Delsarte–Yudin and Cohn–Woo three-point bounds for 24 particles on the sphere S⁷ with the Riesz repulsion 1/r⁵

N = 24 classical particles lie on the unit sphere in ℝ⁸, and r is the chord between two. The energy E sums 1/r⁵ over all 276 pairs, and E₀ is its minimum.

Bounds are rounded outwards (lower ones down, upper ones up). The percentages that pairs and triples leave or close come from the printed bounds.

With t = x·y = 1 − r²/2, a pair has f(t) = 1/(2 − 2t)^(5/2). The zonal polynomials of S⁷ are P₁ = t, P₂ = (8t² − 1)/7, P₃ = (10t³ − 3t)/7, P₄ = (40t⁴ − 20t² + 1)/21, … By the addition theorem, each structure factor S_k = 1 + (1/12) Σ_pairs P_k(t) is a sum of squares. For h = Σ c_k P_k,
E = 288 c₀ − 12 h(1) + Σ_pairs (f − h) + 12 Σ_(k≥1) c_k S_k,
so E₀ ≥ 288 c₀ − 12 h(1) if h ≤ f and c₁, c₂, … ≥ 0.

Where should h touch f? The uniform moments are ⟨t^j⟩ = 0, 1/8, 0, 3/80, … If S₁ to S_m vanished, a particle's 23 partners would have Σ t^j = 24⟨t^j⟩ − 1 = −1, 2, −1, −1/10, … up to j = m. Rule m, the Gauss or Radau quadrature for these sums, puts w partners at each root t of a polynomial. As f's derivatives are nonnegative, its Hermite interpolant there is an h ≤ f. Each has c_k ≥ 0, and proves E₀ ≥ 12 Σ w f. The last column is the rule's own 1 + Σ w P_(m+1)(t), which no real configuration can make negative. All entries are calculated from the unrounded t and w.
m | polynomial | t (w) | f(t) | lower bound | S_(m+1)
1 | 23t + 1 | −1/23 (23) | 0.1589 | 43.8 | −2.2
2 | (t + 1)(22t − 1) | −1 (1.96), 1/22 (21.04) | 0.03125, 0.1986 | 50.87 | −1.4
3 | 15t² + 7t − 1 | −0.581 (5.23), 0.115 (17.77) | 0.05622, 0.2397 | 54.65 | 1.3
At m = 4, the rule has a root outside (−1, 1). Rule 3 has S₅ = 1.7, S₆ = 0.66, S₇ = 0.70, S₈ = 1.2, S₉ = 1.1, and nothing negative up to k = 16, so by duality those degrees add nothing.

For an explicit h of degree 3, round the nodes to −0.6, −0.6, 0.1, 0.1 (doubled where h is tangent). Calculated unrounded and shown to 4 decimals, f's divided differences are
order 0: 0.0546, 0.0546, 0.23, 0.23
order 1: 0.0853, 0.2507, 0.639
order 2: 0.2362, 0.5548
order 3: 0.4551
h = 0.0546 + 0.0853(t + 0.6) + 0.2362(t + 0.6)² + 0.4551(t + 0.6)²(t − 0.1)
= 0.1744 + 0.478t + 0.7369t² + 0.4551t³
= 0.2665 + 0.6145 P₁ + 0.6448 P₂ + 0.3186 P₃.
Here f − h = (t + 0.6)²(t − 0.1)² f⁽⁴⁾(ξ)/24 ≥ 0, h(1) = 1.8444 and E₀ ≥ 54.6.

Could real particles follow rule 3? Call its shells A, B. The polynomials ℓ_a = Σ ℓ_ak P_k that are 1 on shell a and 0 on the others are 0.1648 − 1.4367 P₁, 0.8352 + 1.4367 P₁. Sums of their products would be uniform averages, so a pair in shell c, at t, would carry 24 Σ ℓ_ak ℓ_bk P_k(t)/n_k − ℓ_a(1)δ_bc − ℓ_b(1)δ_ac triangles with the other sides a and b, where n_k = 1, 8 counts harmonics. The table uses the unrounded t and ℓ.
ab on c | Gram determinant | count
AA on A | −0.407 | −0.405
AB on A | 0.388 | 4.631
BB on A | 0.62 | 13.143
AA on B | 0.388 | 1.362
AB on B | 0.62 | 3.865
BB on B | 0.964 | 12.909
The count is negative for AA on A. About one particle, each of its B partners would see others at azimuthal cosines −0.602 (×3.865), 0.103 (×12.909), so (from the unrounded values) their structure factors on S⁶ would start 0, 0, 0.25, 1.37, 1.68, 0.61.

For three distinct particles x, y, z let u = x·y, v = x·z, p = y·z − uv and q = (1 − u²)(1 − v²). The zonal polynomials of the azimuths about x become Q₀ = 1, Q₁ = p, Q₂ = (7p² − q)/6, Q₃ = (3p³ − pq)/2, Q₄ = (33p⁴ − 18p²q + q²)/16, Q₅ = (143p⁵ − 110p³q + 15pq²)/48, … Averaged over triples, M_k[i, j] = 22⟨u^i v^j Q_k⟩ + ⟨u^(i+j) (1 − u²)^k⟩ is positive semidefinite, by the same addition theorem, and the Gram determinant requires q ≥ p². A semidefinite program adds this up to total degree D, and interval arithmetic verifies its bound.
D | moments | nearest shells t (w) with w > 0.06, uncertified | lower bound | seconds
6 | 22 | −1 (0.1), −0.57 (5), −0.03 (2.2), 0.13 (15.6) | 54.88 | 0.1
8 | 40 | −0.61 (3.9), −0.34 (2.2), 0.12 (16.3), 0.31 (0.6) | 55.556 | 0.3
10 | 66 | −0.78 (0.2), −0.54 (5.3), −0.08 (1.8), 0.14 (15.1), 0.25 (0.5) | 55.610 | 0.4
12 | 101 | −0.81 (0.1), −0.54 (5.1), −0.4 (0.7), 0.01 (2.1), 0.14 (14.9) | 55.621 | 2.1
14 | 146 | −0.65 (0.3), −0.52 (5.8), −0.02 (0.5), 0.14 (16.2), 0.23 (0.1) | 55.624 | 2.8
16 | 203 | −0.52 (6.2), 0.13 (16.8) | 55.625 | 25

The best of 1000 numerical descents has, numerically, 4 kinds of site (8 + 8 + 4 + 4), with t from −0.685 to 0.231. Its verified energy gives 55.625 ≤ E₀ ≤ 55.953. Pairs alone leave 2.3% of the upper bound. Triples close 17.7% of that at D = 6, 69.5% at D = 8, 73.7% at D = 10, 74.5% at D = 12, 74.8% at D = 14 and 74.8% at D = 16, leaving 0.59%.

At D = 8 the gain over pairs (uncertified) falls to 45% without M₀, 28% without M₁ and 69% without M₂. It stays above 95% without any one of q ≥ p², M₃ and M₄. At D = 16, S₁ to S₅ are 0, 0, 0.22, 1.1, 1.7 in the relaxed optimum (where 0 means under 10⁻⁴) and 1.8×10⁻⁵, 0.0072, 0.15, 1.3, 1.6 in the trial. On the trial, the certificate's slack comes from penalized triangles (56%), M₂ (22%), M₃ (12%) and smaller terms (10%). No pair's slack can exceed the gap, so interval bounds on it show that a ground state has every r in [0.53, 0.62] or [0.85, 2].